Lower bounds from spin-reflection positivity for a C₁₂H₁₂ non-Kekulé diradical with one hexagon in the Pariser–Parr–Pople model

The molecule is C₁₂H₁₂, with the SMILES [CH2]C=Cc1cc([CH2])ccc1C=C. Its 12 carbons, numbered in that order, have one π orbital each, and the 12 bonds are 1–2–…–7, 8–9–10–11–12, 4–10 and 6–8. The Hamiltonian is H = −t Σ hᵢⱼ + U Σ nᵢ↑nᵢ↓ + Σ Vᵢⱼ(nᵢ − 1)(nⱼ − 1), where hᵢⱼ = Σσ (c†ᵢσ cⱼσ + h.c.) hops along a bond. Here t = 2.4 eV and U = 11.26 eV. The geometry is idealized as flat, with bonds of 1.4 Å, regular rings, radial bonds from the rings and 120° angles in the chains; 1–2–3–4, 2–3–4–10 and 4–10–11–12 are trans. The last sum has each pair of atoms once. At r Å apart, Vᵢⱼ is Ohno's form U/√(1 + (Ur/14.4)²) rounded to 0.01 eV, which at the shortest distances gives 7.59 eV at 1.40 Å, 5.25 eV at 2.425 Å and 4.68 eV at 2.80 Å.

E(M) is the lowest energy of this finite lattice model with 12 π electrons and Sᶻ = M, that is, with total spin at least M. We certify these energies and the spin gap.

Bounds are rounded outwards (lower ones down, upper ones up), unless marked ≈. Differences and percentages come from the printed numbers, and errors marked < are rounded up.

Atoms 1, 3, 5, 7, 8, 10 and 12 form one sublattice, against five in the other, and we start from half the difference, M = 1. Exchange particles and holes for the down spins, with a sign on one sublattice. A state becomes a 792×792 matrix W, indexed by the occupations a of seven up electrons and b of seven down holes. H acts as L(W) = TW + WT + D∘W, where T is the spinless hopping, ∘ multiplies entries, and D(a, b) = ½Σᵢⱼ Vᵢⱼ(aᵢ − bᵢ)(aⱼ − bⱼ) with Vᵢᵢ = 11.26 eV. Moving one electron from atom 1 to 2 costs D = 11.26 − 7.59 = 3.67 eV. The matrix V has no eigenvalue below 1.63 eV, so the cross term −a·Vb is minus a Gram matrix.

Replacing a Hermitian W by |W| can't raise that term and changes no other, so some lowest state has W₀ ⪰ 0 (Lieb). If W ≻ 0 and L(W) ⪰ eW, then E(1) tr(W₀W) = tr(W₀L(W)) ≥ e tr(W₀W). This matrix form of Barta's bound needs only 792×792 factorizations for 627,264 amplitudes. The Hückel levels are ±5.508, ±3.955, ±3.661, ±2.400, ±1.995 and 0 (twice) eV. W = 1 has L(W) = 2T, so the lowest seven give e ≈ 2×(−17.519) = −35.038 eV. The best determinant found gives −23.73360 eV and a converged Lanczos vector −25.08773 eV. Errors below are measured from the latter, as shares of the correlation energy between the two, 1.35413 eV.

The matrix exp(−βT) is a projected spin-density-wave state, and multiplying its entries by exp(−gD), a Jastrow factor, keeps it positive (β and g are in 1/eV). With tr W² = 1 and δ = 10⁻⁷ added to the diagonal, the largest e and the Rayleigh quotient bracket E(1) (a dash is below −100):

β | g = 0 | g = 0.02 | g = 0.05 | g = 0.07 | g = 0.1
0.3 | [−36, −22.1] | [−27.7, −21.9] | [−27.0, −21.2] | [−27.3, −20.7] | [−27.8, −19.7]
0.5 | [–, −23.5] | [−72, −23.8] | [−29.0, −23.8] | [−26.2, −23.7] | [−26.7, −23.2]
0.7 | [–, −23.5] | [–, −24.0] | [−43, −24.49] | [−28.6, −24.56] | [−27.0, −24.39]
1.5 | [–, −23.0] | [–, −23.7] | [−73, −24.50] | [−55, −24.77] | [−43, −24.89]
3 | [–, −22.8] | [–, −23.6] | [–, −24.40] | [–, −24.70] | [−97, −24.85]
10 | [–, −22.8] | [–, −23.6] | [–, −24.40] | [–, −24.70] | [–, −24.85]

The best lower bound here, at β = 0.5 and g = 0.07, errs by 82%, and the best upper bound, at β = 1.5 and g = 0.1, by 15%. The latter state's own lower bound is worse than that of W = 1. Lanczos vectors grown from W = 1 needn't be positive, so δ is tuned for their lower bounds.

steps | least eigenvalue of W | δ | E(1) ≥ | error | E(1) ≤ | error
4 | −0.04 | 0.1 | −29.89 | 355% | −19.561 | 408%
8 | −0.01 | 0.1 | −26.74 | 122% | −24.222 | 64%
12 | −0.01 | 0.1 | −29.31 | 312% | −25.019 | 5.1%
16 | −0.003 | 0.03 | −29.56 | 330% | −25.0825 | 0.39%
24 | −10⁻⁴ | 0.001 | −25.79 | 52% | −25.08764 | 0.0066%
32 | −8×10⁻⁶ | 10⁻⁴ | −25.185 | 7.2% | −25.08773 | <0.0008%

After 101 Lanczos steps, W's eigenvalues begin 0.928, 0.172, 0.167, 0.134 and 0.115, and seven of the 792 are below 10⁻⁷. With δ = 10⁻⁹ it proves −25.08775 ≤ E(1) ≤ −25.08773 eV, in 4.9 s. Other sectors go the same way.

M | size of W | free electrons | E(M) ≥ | E(M) ≤ | E(M) − E(M − 1)
0 | 924 | −35.038 | −25.0878 | −25.0877 | –
1 | 792 | −35.038 | −25.0878 | −25.0877 | [−0.0001, 0.0001]
2 | 495 | −31.048 | −22.0037 | −22.0036 | [3.0840, 3.0842]
3 | 220 | −26.248 | −18.3541 | −18.3540 | [3.6495, 3.6497]
4 | 66 | −18.926 | −13.2285 | −13.2284 | [5.1255, 5.1257]
5 | 12 | −11.016 | −7.3858 | −7.3857 | [5.8426, 5.8428]
6 | 1 | 0.000 | 0.0000 | 0.0000 | [7.3857, 7.3858]

So E(1) belongs to a triplet, no state lies more than 0.0001 eV below it, and the lowest state of higher spin is 3.0840 to 3.0842 eV above it, against 3.990 eV for free electrons.